Rydberg blockade on a 36-site patch of the triangular lattice, at detuning Δ = 0

36 atoms sit on a triangular grid of spacing 1 (dots are empty):
   .   1   2   3   4   5   .
 .   6   7   8   9  10  11
  12  13  14  15  16  17  18
19  20  21  22  23  24  25
  26  27  28  29  30  31   .
 .  32  33  34  35  36   .
A radius of 1.3 blockades 87 pairs. No such pair may be doubly excited. In units of half the Rabi frequency, H = −Σ σˣᵢ − Δk on the allowed configurations, where k counts excited atoms and Δ = 0. Bound the lowest energy E₀.

Bounds, including those on Hψ/ψ, ⟨k⟩ and the cliques' levels, are rounded outwards (lower ones down, upper ones up). Widths come from the printed bounds.

Keeping the blockade only inside the cliques {1,2,7}, {3,8,9}, {4,5,10}, {6,12,13}, {11,17,18}, {14,21,22}, {15,16,23}, {19,20,26}, {24,25,31}, {27,32,33}, {28,29,34}, {30,35,36} enlarges the space, which can only lower the energy. Each clique is then a superatom whose drive grows as √size, with lowest level −√3 > −1.733, so E₀ ≥ −12×1.733 = −20.796.

Off-diagonal elements are ≤ 0, so E₀ ≥ min Hψ/ψ for any ψ > 0 (Barta). The N(k) configurations with k excitations leave at most F(k) atoms free to be excited. Take ψ = 0.58ᵏ. Then Hψ/ψ (last column) is lowest for an excited set that leaves the most free:
k | N | such a set | its free atoms | F | −k/0.58 − 0.58F ≥
0 | 1 | {} | {1…36} | 36 | −20.88
1 | 36 | {1} | {3,4,5,8…36} | 32 | −20.29
2 | 543 | {5,18} | {1,2,3,6,7,8,9,12…16,19…24,26…36} | 29 | −20.27
3 | 4490 | {1,3,5} | {12…36} | 25 | −19.68
4 | 22,380 | {1,3,5,18} | {12…16,19…24,26…36} | 22 | −19.66
5 | 69,728 | {1,12,21,26,33} | {3,4,5,8,9,10,11,15,16,17,18,23,24,25,29,30,31,35,36} | 19 | −19.65
6 | 136,498 | {1,4,8,11,16,25} | {12,13,19,20,21,22,26…30,32…36} | 16 | −19.63
7 | 164,830 | {1,4,8,11,16,25,36} | {12,13,19,20,21,22,26,27,28,29,32,33,34} | 13 | −19.61
8 | 117,647 | {1,4,8,11,13,16,19,25} | {22,27,28,29,30,32…36} | 10 | −19.6
9 | 46,040 | {1,3,12,15,21,26,29,33,36} | {5,10,11,17,18,24,25} | 7 | −19.58
10 | 8689 | {1,3,5,12,15,21,26,29,33,36} | {17,18,24,25} | 4 | −19.57
11 | 628 | {1,3,12,15,18,21,24,26,29,33,36} | {5,10} | 2 | −20.13
12 | 13 | {1,3,5,12,15,18,21,24,26,29,33,36} | {} | 0 | −20.69
So this ψ gives E₀ ≥ −20.88. From above, ψ = 0.5ᵏ weights the rows by N×0.25ᵏ, mostly k = 1 (2.9%), k = 2 (10.8%), k = 3 (22.3%), k = 4 (27.8%), k = 5 (21.6%), k = 6 (10.6%) and k = 7 (3.2%). The unrounded weights give ⟨k⟩ ≥ 4.0127, so E₀ ≤ −(2/0.5)⟨k⟩ ≤ −16.05.

Now let ψ be any function of k. Barta gives E₀ ≥ −19.65 if every ratio r(k) = ψ(k+1)/ψ(k) has F(k)r(k) ≤ 19.65 − k/r(k−1). Rounding each down:
  r(0) = 19.65/36 → 0.5458
  r(1) = (19.65 − 1/0.5458)/32 → 0.5568
  r(2) = (19.65 − 2/0.5568)/29 → 0.5537
  r(3) = (19.65 − 3/0.5537)/25 → 0.5692
  r(4) = (19.65 − 4/0.5692)/22 → 0.5737
  r(5) = (19.65 − 5/0.5737)/19 → 0.5755
  r(6) = (19.65 − 6/0.5755)/16 → 0.5765
  r(7) = (19.65 − 7/0.5765)/13 → 0.5775
  r(8) = (19.65 − 8/0.5775)/10 → 0.5797
  r(9) = (19.65 − 9/0.5797)/7 → 0.5892
  r(10) = (19.65 − 10/0.5892)/4 → 0.6694
  r(11) = (19.65 − 11/0.6694)/2 → 1.6086
and finally 19.65 − 12/1.6086 ≈ 12 ≥ 0. This is a tridiagonal eigenproblem with squared off-diagonals (k+1)F(k) = 36, 64, 87, 100, 110, 114, 112, 104, 90, 70, 44, 24. Rayleigh's upper bound replaces F(k) by its mean (k+1)N(k+1)/N(k), giving 36, 60.3, 74.4, 79.8, 77.9, 70.5, 59.2, 45.7, 31.7, 18.9, 8.75, 2.98.

Barta's and Rayleigh's bounds, each optimized separately, with parameters counted after symmetry and widths relative to the 16.3295 that driving provably gains:
  ψ(k), from the two tridiagonal eigenvalues (12 parameters): [−19.6472, −16.0696], 22%
  a factor per excited atom (18 parameters, 3 s): [−20.7847, −16.2397], 28%
  × a function of k (29 parameters, 8 s): [−19.1977, −16.2507], 18%
  eigenvector (all 571,523 configurations, 4 s): [−16.3296, −16.3295]

Eigenvectors also give E₀ ≥ −15.3181 at Δ = −0.25 and −17.4368 at 0.25. By concavity in Δ, the ground state's ⟨k⟩ lies between 4(16.3295 − 15.3181) = 4.0456 and 4(17.4368 − 16.3295) = 4.4292.